Rydberg blockade on a king's graph with vacancies (20 atoms), at detuning Δ = 2

20 atoms sit on a square grid of spacing 1 (dots are empty):
  1  2  3  4  5
  6  7  .  8  9
  . 10 11 12 13
 14 15  . 16 17
 18  .  . 19 20
A radius of 1.6 blockades 44 pairs. No such pair may be doubly excited. In units of half the Rabi frequency, H = −Σ σˣᵢ − Δk on the allowed configurations, where k counts excited atoms and Δ = 2. Bound the lowest energy E₀.

Bounds, including those on Hψ/ψ, ⟨k⟩ and the cliques' levels, are rounded outwards (lower ones down, upper ones up). Widths come from the printed bounds.

Keeping the blockade only inside the cliques {1,2,6,7}, {3,4}, {5}, {8,9,12,13}, {10,11}, {14,15,18}, {16,17,19,20} enlarges the space, which can only lower the energy. Each clique is then a superatom whose drive grows as √size, with lowest level −(2 + √(4 + 4×4))/2 > −3.237, −(2 + √(4 + 4×3))/2 = −3, −(2 + √(4 + 4×2))/2 > −2.733 and −(2 + √(4 + 4×1))/2 > −2.415, so E₀ ≥ −3×3.237 − 3 − 2×2.733 − 2.415 = −20.592.

Off-diagonal elements are ≤ 0, so E₀ ≥ min Hψ/ψ for any ψ > 0 (Barta). The N(k) configurations with k excitations leave at most F(k) atoms free to be excited. Take ψ = 1ᵏ. Then Hψ/ψ (last column) is lowest for an excited set that leaves the most free:
k | N | such a set | its free atoms | F | −k − 2k − F ≥
0 | 1 | {} | {1…20} | 20 | −20
1 | 20 | {18} | {1…13,16,17,19,20} | 17 | −20
2 | 146 | {1,3} | {5,9…20} | 13 | −19
3 | 486 | {1,3,5} | {10…20} | 11 | −20
4 | 745 | {1,3,5,18} | {10,11,12,13,16,17,19,20} | 8 | −20
5 | 472 | {1,3,5,10,18} | {12,13,16,17,19,20} | 6 | −21
6 | 130 | {1,3,5,10,12,18} | {19,20} | 2 | −20
7 | 12 | {1,3,5,10,12,18,19} | {} | 0 | −21
So this ψ gives E₀ ≥ −21.00. From above, ψ = 2.2ᵏ weights the rows by N×4.84ᵏ, mostly k = 3 (1.3%), k = 4 (9.9%), k = 5 (30.3%), k = 6 (40.4%) and k = 7 (18.0%). The unrounded weights give ⟨k⟩ ≥ 5.636, so E₀ ≤ −(2 + 2/2.2)⟨k⟩ ≤ −16.39.

Now let ψ be any function of k. Barta gives E₀ ≥ −20.41 if every ratio r(k) = ψ(k+1)/ψ(k) has F(k)r(k) ≤ 20.41 − 2k − k/r(k−1). Rounding each down:
  r(0) = 20.41/20 → 1.0205
  r(1) = (20.41 − 2 − 1/1.0205)/17 → 1.0252
  r(2) = (20.41 − 4 − 2/1.0252)/13 → 1.1122
  r(3) = (20.41 − 6 − 3/1.1122)/11 → 1.0647
  r(4) = (20.41 − 8 − 4/1.0647)/8 → 1.0816
  r(5) = (20.41 − 10 − 5/1.0816)/6 → 0.9645
  r(6) = (20.41 − 12 − 6/0.9645)/2 → 1.0945
and finally 20.41 − 14 − 7/1.0945 ≈ 0.014 ≥ 0. This is a tridiagonal eigenproblem with squared off-diagonals (k+1)F(k) = 20, 34, 39, 44, 40, 36, 14. Rayleigh's upper bound replaces F(k) by its mean (k+1)N(k+1)/N(k), giving 20, 2²×146/20 ≈ 29.2, 3²×486/146 ≈ 30.0, 4²×745/486 ≈ 24.5, 5²×472/745 ≈ 15.8, 6²×130/472 ≈ 9.92, 7²×12/130 ≈ 4.52.

Barta's and Rayleigh's bounds, each optimized separately, with parameters counted after symmetry and widths relative to the 4.0161 that driving provably gains below −14:
  ψ(k), from the two tridiagonal eigenvalues (7 parameters): [−20.4083, −16.5459], 96.2%
  a factor per excited atom (19 parameters, 0.2 s): [−19.2092, −17.9730], 31%
  × a function of k (25 parameters, 0.1 s): [−18.8372, −17.9748], 21%
  × a factor per free atom (40 parameters, 0.9 s): [−18.2144, −18.0091], 5.1%
  × pair factors at distance 2 in the blockade graph (79 parameters, 3 s): [−18.1193, −18.0113], 2.7%
  eigenvector (all 2012 configurations): [−18.0162, −18.0161]

Eigenvectors also give E₀ ≥ −16.6367 at Δ = 1.75 and −19.4489 at 2.25. By concavity in Δ, the ground state's ⟨k⟩ lies between 4(18.0161 − 16.6367) = 5.5176 and 4(19.4489 − 18.0161) = 5.7312.